Bosons at fillings 1/2, 1 and 4 of the lowest Landau level, with V₀ = 1, V₂ = 0.3 and V₆ = 0.1

Spinless bosons on the infinite plane are confined to the lowest Landau level, with ν particles per flux quantum. A pair with relative angular momentum m costs Vₘ, with V₀ = 1, V₂ = 0.3 and V₆ = 0.1, and all others zero. We bound e, the least energy per particle, in this projected model.

Bounds are rounded outwards: lower ones down, and upper ones (the trial states' energies) up. Gaps and percentages come from the printed numbers.

The guiding centres Rⱼ have a structure factor s = ⟨|Σⱼ exp(ik·Rⱼ)|²⟩/N ≥ 0, averaged over angles and without the mean density's peak. Write x = k² and [f] = ∫s f exp(−x/2) dx. A particle has on average aₘ = 2ν − 2(−1)ᵐ + [Lₘ] ≥ 0 partners of relative angular momentum m, with Laguerre's Lₘ(x). The statistics make aₘ = 0 for odd m. With U = L₀ + 0.3L₂ + 0.1L₆ = 7/5 − (6/5)x + (9/10)x² − (1/3)x³ + (1/16)x⁴ − (1/200)x⁵ + (1/7200)x⁶, e = ½ΣVₘaₘ = 1.4ν − 1.4 + [U]/2. Since s ≥ 0, any W ≤ U has [W] ≤ [U]. A certificate is a W whose moment the constraints bound from below. Interval arithmetic proves each inequality for all x > 0.

ν = 1/2.
W = −0.462L₁ + 0.005L₂ − 0.084L₃ + 0.011L₅ + 0.099L₆ = −0.431 + 0.055x + 1.348x²/2 − 2.006x³/6 + 1.54x⁴/24 − 0.605x⁵/120 + 0.099x⁶/720 ≤ U

x | 0.5 | 1 | 2 | 3.1 | 4 | 7 | 10 | 14.3
U | 0.9871 | 0.8243 | 0.7822 | 0.8625 | 1.116 | 5.134 | 9.956 | 4.837
W | −0.2729 | 0.0229 | 0.5745 | 0.8611 | 1.003 | 3.809 | 8.186 | 4.715

So [W] = 1.278 + 0.862ν + 0.005a₂ + 0.099a₆, and e ≥ −0.7 + 0.8545 = 0.1545.

ν = 1.
W = −0.45L₁ − 0.08L₃ + 0.01L₅ + 0.1L₆ = −0.42 + 0.04x + 1.36x²/2 − 2.02x³/6 + 1.55x⁴/24 − 0.61x⁵/120 + 0.1x⁶/720 ≤ U

x | 0.5 | 1 | 2 | 3.1 | 4 | 7 | 10 | 14.3
U | 0.9871 | 0.8243 | 0.7822 | 0.8625 | 1.116 | 5.134 | 9.956 | 4.837
W | −0.2682 | 0.0230 | 0.5662 | 0.8415 | 0.9702 | 3.672 | 7.702 | 3.300

So [W] = 1.24 + 0.84ν + 0.1a₆, and e ≥ 1.04.

ν = 4. Use the same certificate.

So [W] = 1.24 + 0.84ν + 0.1a₆, and e ≥ 4.2 + 2.3 = 6.5.

From above, a condensate with one vortex in each cell of area 2π has e = νΣU(G²) exp(−G²/2), over all reciprocal vectors. The triangular lattice's first shells, of six each, have G² = 4π/√3 times 1, 3 and 4, where U = 5.685, 1334 and 16960. The table sums all shells, unrounded, and its rectangular lattice is the best of 93 shapes tried. Laughlin's 1/p state has aₘ = 0 for m < p, so its energy is at most the largest that the constraints then allow.

State | ν = 1/2 | ν = 1 | ν = 4
triangular vortex lattice | 1.254 | 2.51 | 10.04
square vortex lattice | 1.096 | 2.20 | 8.77
rectangular vortex lattice, sides 1 : √3.25 | 0.948 | 1.90 | 7.59
Laughlin fluid | 1.012 (1/2) | – | –
domains of Laughlin's 1/2 and a vortex lattice | – | 2.15 (lattice at ν = 5/4) | –

Optimized lower bounds follow, first from the pair constraints up to a given m, and last with one group of them left out.

Constraints | ν = 1/2 | ν = 1 | ν = 4 | Time
m ≤ 6 | 0.159 | 1.07 | 6.59 | 0.03 s
m ≤ 7 | 0.176 | 1.09 | 6.60 | 0.03 s
m ≤ 11 | 0.177 | 1.09 | 6.63 | 0.05 s
m ≤ 15 | 0.178 | 1.09 | 6.64 | 0.06 s
m ≤ 19 | 0.178 | 1.09 | 6.64 | 0.07 s
m ≤ 19 without the statistics' zeros | 0 | 0 | 4.19 | –
m ≤ 19 without aₘ ≥ 0 | −0.071 | 0.83 | 6.29 | –

With gaps relative to the best trial energy:
At ν = 1/2, 0.178 ≤ e ≤ 0.948 (81%).
At ν = 1, 1.09 ≤ e ≤ 1.90 (43%).
At ν = 4, 6.64 ≤ e ≤ 7.59 (13%).

The first amplitudes at the relaxations' optima are uncertified, and 0 means under 0.0005.

m | 0 | 2 | 4 | 6
ν = 1/2: aₘ with pair constraints | 0.36 | 0 | 6.99 | 0
in the best trial state | 1.36 | 1.66 | 3.63 | 0.35
ν = 1: aₘ with pair constraints | 1.75 | 1.47 | 10.98 | 0
in the best trial state | 2.72 | 3.33 | 7.27 | 0.70
ν = 4: aₘ with pair constraints | 9.95 | 11.12 | 33.93 | 0
in the best trial state | 10.89 | 13.31 | 29.07 | 2.81